Ground-state bootstrap of a soft mode with three components

On the whole of ℝ³, with ħ = 1, H = ½(p_x² + p_y² + p_z²) + V and
  V = −0.25(x² + y² + z²) − 0.1(x² + y² + z²)² + 0.1(x² + y² + z²)³ + 0.5x − 2xyz.
Bound the ground energy E₀ on both sides.

Bounds, including derived ones, are rounded outwards (lower ones down, upper ones up). Widths, growth factors and percentages come from the printed numbers.

Expanded, V = 0.1x⁶ + 0.3x⁴y² + 0.3x⁴z² + 0.3x²y⁴ + 0.6x²y²z² + 0.3x²z⁴ + 0.1y⁶ + 0.3y⁴z² + 0.3y²z⁴ + 0.1z⁶ − 0.1x⁴ − 0.2x²y² − 0.2x²z² − 0.1y⁴ − 0.2y²z² − 0.1z⁴ − 2xyz − 0.25x² − 0.25y² − 0.25z² + 0.5x. The ground state is invariant under (y, z) → (−y, −z) and (y, z) → (z, y). The partial derivatives of V are
  V_x = 0.6x⁵ + 1.2x³y² + 1.2x³z² + 0.6xy⁴ + 1.2xy²z² + 0.6xz⁴ − 0.4x³ − 0.4xy² − 0.4xz² − 2yz − 0.5x + 0.5
  V_y = 0.6x⁴y + 1.2x²y³ + 1.2x²yz² + 0.6y⁵ + 1.2y³z² + 0.6yz⁴ − 0.4x²y − 0.4y³ − 0.4yz² − 2xz − 0.5y
  V_z = 0.6x⁴z + 1.2x²y²z + 1.2x²z³ + 0.6y⁴z + 1.2y²z³ + 0.6z⁵ − 0.4x²z − 0.4y²z − 0.4z³ − 2xy − 0.5z
Stationarity, ⟨[H, O]⟩ = 0, gives
  O = xp_x: ⟨p_x²⟩ = 0.6⟨x⁶⟩ + 1.2⟨x⁴y²⟩ + 1.2⟨x⁴z²⟩ + 0.6⟨x²y⁴⟩ + 1.2⟨x²y²z²⟩ + 0.6⟨x²z⁴⟩ − 0.4⟨x⁴⟩ − 0.4⟨x²y²⟩ − 0.4⟨x²z²⟩ − 2⟨xyz⟩ − 0.5⟨x²⟩ + 0.5⟨x⟩
  O = yp_y: ⟨p_y²⟩ = 0.6⟨x⁴y²⟩ + 1.2⟨x²y⁴⟩ + 1.2⟨x²y²z²⟩ + 0.6⟨y⁶⟩ + 1.2⟨y⁴z²⟩ + 0.6⟨y²z⁴⟩ − 0.4⟨x²y²⟩ − 0.4⟨y⁴⟩ − 0.4⟨y²z²⟩ − 2⟨xyz⟩ − 0.5⟨y²⟩
  O = p_x: 0.6⟨x⁵⟩ + 1.2⟨x³y²⟩ + 1.2⟨x³z²⟩ + 0.6⟨xy⁴⟩ + 1.2⟨xy²z²⟩ + 0.6⟨xz⁴⟩ − 0.4⟨x³⟩ − 0.4⟨xy²⟩ − 0.4⟨xz²⟩ − 2⟨yz⟩ − 0.5⟨x⟩ + 0.5 = 0
So E₀ = ⟨ε⟩, with ε = 0.4x⁶ + 1.2x⁴y² + 1.2x⁴z² + 1.2x²y⁴ + 2.4x²y²z² + 1.2x²z⁴ + 0.4y⁶ + 1.2y⁴z² + 1.2y²z⁴ + 0.4z⁶ − 0.3x⁴ − 0.6x²y² − 0.6x²z² − 0.3y⁴ − 0.6y²z² − 0.3z⁴ − 5xyz − 0.5x² − 0.5y² − 0.5z² + 0.75x.

Every state has ⟨O†O⟩ ≥ 0, and the ground state also has ⟨O†[H, O]⟩ ≥ 0, as O cannot lower its energy.

Give weight 1 to x, y and z and weight 3 to each momentum. Both conditions, for all O up to a total weight, and stationarity, for products of two such O, form a semidefinite program in the moments. Its least and greatest ⟨H⟩ bound E₀, and its duals are checked exactly. The width between the bounds is relative to the zero-point energy, E₀ − min V ≈ 2.49.

constraints | free moments | lower | upper | width | seconds
⟨V⟩ with position moments only | 29 | −1.6946 | none | — | 0.04
weight 3, without ⟨O†[H, O]⟩ ≥ 0 | 28 | 0.61 | none | — | 0.06
weight 3 (23 operators) | 37 | 0.61 | 1.58 | 0.39 | 0.1
weight 4 (47 operators) | 85 | 0.746 | 0.92 | 0.070 | 0.5
weight 5 (86 operators) | 159 | 0.7892 | 0.818 | 0.012 | 4
weight 6 (150 operators) | 259 | 0.79264 | 0.79343 | 3.2×10⁻⁴ | 25

Trial states give E₀ ≤ 0.91 (Hartree product) and E₀ ≤ 0.79279 (24 oscillator states a variable). The bootstrap's upper bound passes the first at weight 5.

With constraints left out at weight 4, each bound's distance from the opposite end of the best interval, [0.79264, 0.79279], grows by the factor in brackets:

restriction | lower | upper
momenta appear in no product | 0.697 (×2.0) | 1.51 (×5.6)
no O above weight 3 mixes three variables | 0.732 (×1.3) | 0.97 (×1.4)
⟨O†O⟩ only without momenta | −1.57 (×50) | 1.69 (×7.0)
⟨O†[H, O]⟩ ≥ 0 only to weight 3, stationarity kept | 0.714 (×1.7) | 0.93 (×1.1)
⟨O†O⟩ only to weight 3 | 0.61 (×3.9) | 1.55 (×5.9)

The same constraints bound other means. The further columns are uncertified.

mean of | certified at weight 4 | a loose optimum at weight 3, without ⟨O†[H, O]⟩ ≥ 0 | Hartree product state
x | [−0.46, −0.25] | −0.32 | −0.33
x² | [0.49, 0.61] | 0.59 | 0.49
y² | [0.405, 0.503] | 0.53 | 0.40
x²y² | [0.188, 0.272] | 0.31 | 0.20
yz | [−0.13, 0.01] | −0.081 | 0 within 10⁻⁴
x⁴ | [0.62, 0.83] | 0.76 | 0.59
p_x² | [0.66, 0.84] | 0.71 | 0.70

The covariance of x² and y² is in [−0.12, 0.08], which leaves its sign open. The variance of y is at least 0.405, so the dipole sum rule makes its polarizability at least 4 × 0.405² ≥ 0.656. A Gaussian with variances 0.34, 0.37 and 0.37, centred at (−0.3, 0, 0), gives E₀ ≤ 0.988, above the best upper bound by 7.8% of the zero-point energy.